Entropy of the hard-core lattice gas on a two-dimensional net with coordination 4

The infinite net has sites A, B and C in each cell (x,y). The bonds are A–B, A–B(−1,0), A–C, A–C(0,−1), B–B(0,1), C–C(0,1) and their translates, where a bare letter means cell 0. Each site holds n = 0 or 1 particles. The Boltzmann weight has a factor (1 − nᵢnⱼ) for each bond. Z sums these weights on a box of N sites with free boundaries. Bound p = lim (ln Z)/N, the entropy per site.

Bounds are rounded outwards (lower ones down, upper ones up). Gaps and percentages come from the printed numbers.

Give the states 0, 1 independent probabilities (1/2, 1/2) on A; (1, 0) on B and C, which breaks no exclusion. No state has an entropy above p, so p ≥ 0.2310.

Order the sites by y, then x, then letter, and write the weight as a product of one factor W per site, which depends on that site and on a few earlier ones, its shield. Summing over the last site turns its W into a number R(shield), and so on backwards, so each site multiplies Z by between min R and max R. Moving a positive factor from some sites in one W to their translates in another leaves p unchanged, and can make R more even. Each site is numbered 0, and its shield 1, 2, … is the first k of its list.
A: B(−1,0), C(0,−1), B(0,−1), C(1,−1), B(1,−1), C(−1,0), C(2,−1), B(−2,0), B(2,−1), C(−2,0)
B: A, B(0,−1), C(1,−1), B(1,−1), C(2,−1), C(0,−1), B(−1,0), C(−1,0), B(2,−1), C(3,−1)
C: A, C(0,−1), B, B(−1,0), C(−1,0), C(1,−1), B(−2,0), C(−2,0), B(1,−1), C(2,−1)
States that break an exclusion within the shield cannot occur, and are left out.

With nothing moved, only the sites that interact with site 0 matter.
A: W = (1 − n₀n₁)(1 − n₀n₂), so R(00) = 2, R(01) = R(10) = R(11) = 1.
B: W = (1 − n₀n₁)(1 − n₀n₂), so R(00) = 2, R(01) = R(10) = R(11) = 1.
C: With the exclusion already obeyed on 1–2, W = (1 − n₀n₁)(1 − n₀n₂), so R(00) = 2, R(01) = R(10) = 1.
Hence 1 × 1 × 1 ≤ e^(3p) ≤ 2 × 2 × 2, and 0.000 ≤ p ≤ 0.694.

At k = 2, move factors from 1 of A to 0 of B; 2 of A to 0 of C; 1 of B to 0 of A; 2 of B to 0 of B; 1 of C to 0 of A and 2 of C to 0 of C.
A: W = (1 − n₀n₁)(1 − n₀n₂) · (11/9)^(n₁ + n₂) · (7/9)^n₀ · (9/14)^n₀, so R(00) = 1 + 1/2 = 3/2, R(01) = R(10) = 11/9, R(11) = 121/81.
B: W = (1 − n₀n₁)(1 − n₀n₂) · (9/11)^n₀ · (9/7)^(−n₀ + n₁ + n₂), so R(00) = 1 + 7/11 = 18/11, R(01) = R(10) = 9/7, R(11) = 81/49.
C: With the exclusion already obeyed on 1–2, W = (1 − n₀n₁)(1 − n₀n₂) · (9/11)^n₀ · (14/9)^(−n₀ + n₁ + n₂), so R(00) = 1 + 81/154 = 235/154, R(01) = R(10) = 14/9.
Hence 11/9 × 9/7 × 235/154 ≤ e^(3p) ≤ 3/2 × 81/49 × 14/9, and 0.291 ≤ p ≤ 0.450.

At k = 3, move factors from 1 of A to 0 of B; 2 of A to 0 of C; 1 of B to 0 of A; 2 of B to 0 of B; 1 of C to 0 of A; 2 of C to 0 of C and 1,2 of B to 0,3 of A.
A: W = (1 − n₀n₁)(1 − n₀n₂) · (9/7)^(n₁ + n₂) · (23/35)^(2n₀ − n₀n₃), so R(000) = 1 + 0.432 = 1.432, R(001) = 1 + 0.657 = 1.657, R(110) = R(111) = 1.653, and otherwise R = 1.286.
B: W = (1 − n₀n₁)(1 − n₀n₂) · (7/9)^n₀ · (35/23)^(−n₀ + n₁ − n₁n₂ + n₂), so R(000) = R(001) = 1 + 23/45 = 68/45, and otherwise R = 35/23.
C: With the exclusion already obeyed on 1–2 and 1–3, W = (1 − n₀n₁)(1 − n₀n₂) · (7/9)^n₀ · (35/23)^(−n₀ + n₁ + n₂), so R(000) = R(001) = 1 + 23/45 = 68/45, R(010) = R(011) = R(100) = 35/23.
Hence, rounding outwards, 1.285 × 68/45 × 68/45 ≤ e^(3p) ≤ 1.658 × 35/23 × 35/23, and 0.358 ≤ p ≤ 0.449.

Next, arbitrary moved factors are optimized for each side separately, the lower one by a local search. The upper bound is then the Markov entropy decomposition, which replaces the entropy per site by that of a site given its shield. Gaps are relative to Δ ≈ 0.394, the midpoint of the best bounds.
k | shield states | p ≥ | p ≤ | gap/Δ | time
2 | 11 | 0.382 | 0.439 | 14% | 0.1 s
3 | 21 | 0.382 | 0.402 | 5.1% | 0.1 s
4 | 41 | 0.3912 | 0.3986 | 1.9% | 0.1 s
5 | 82 | 0.3913 | 0.3964 | 1.3% | 0.3 s
6 | 148 | 0.3921 | 0.3955 | 0.86% | 0.3 s
7 | 280 | 0.3930 | 0.3941 | 0.28% | 0.5 s
8 | 560 | 0.39310 | 0.39392 | 0.21% | 0.9 s
9 | 1,120 | 0.39346 | 0.39380 | 0.086% | 4 s
10 | 2,240 | 0.39350 | 0.39371 | 0.053% | 11 s

Adding C(2,−1) for A, B(−1,0) for B and B(−2,0) for C at k = 7 divides the gap by 3.1, while adding B(−2,0) for A, C(−1,0) for B and C(−2,0) for C at k = 8 removes 25% of it. The Bethe approximation, 0.4012, lies 1.9% of Δ above the best upper bound. At k = 8, the upper bound is 0.694 with nothing moved, 0.4387 with one-site factors, 0.39643 with pairs, 0.39414 with triples and 0.39392 with four-site factors, as with all factors.

The local distribution that attains the k = 10 upper bound has, uncertified, ⟨nᵢ⟩ = 0.207, against 0.167 in the product state. With an added weight w^(nᵢ) for each site, the bounds on p are these.
w | product state ≥ | k = 8 ≥ | k = 8 ≤
4/5 | 0.195 | 0.34869 | 0.34920
7/8 | 0.209 | 0.36618 | 0.36680
10/11 | 0.215 | 0.37378 | 0.37445
1 | 0.231 | 0.39310 | 0.39392
11/10 | 0.247 | 0.41294 | 0.41392
8/7 | 0.253 | 0.4210 | 0.4221
5/4 | 0.270 | 0.4403 | 0.4416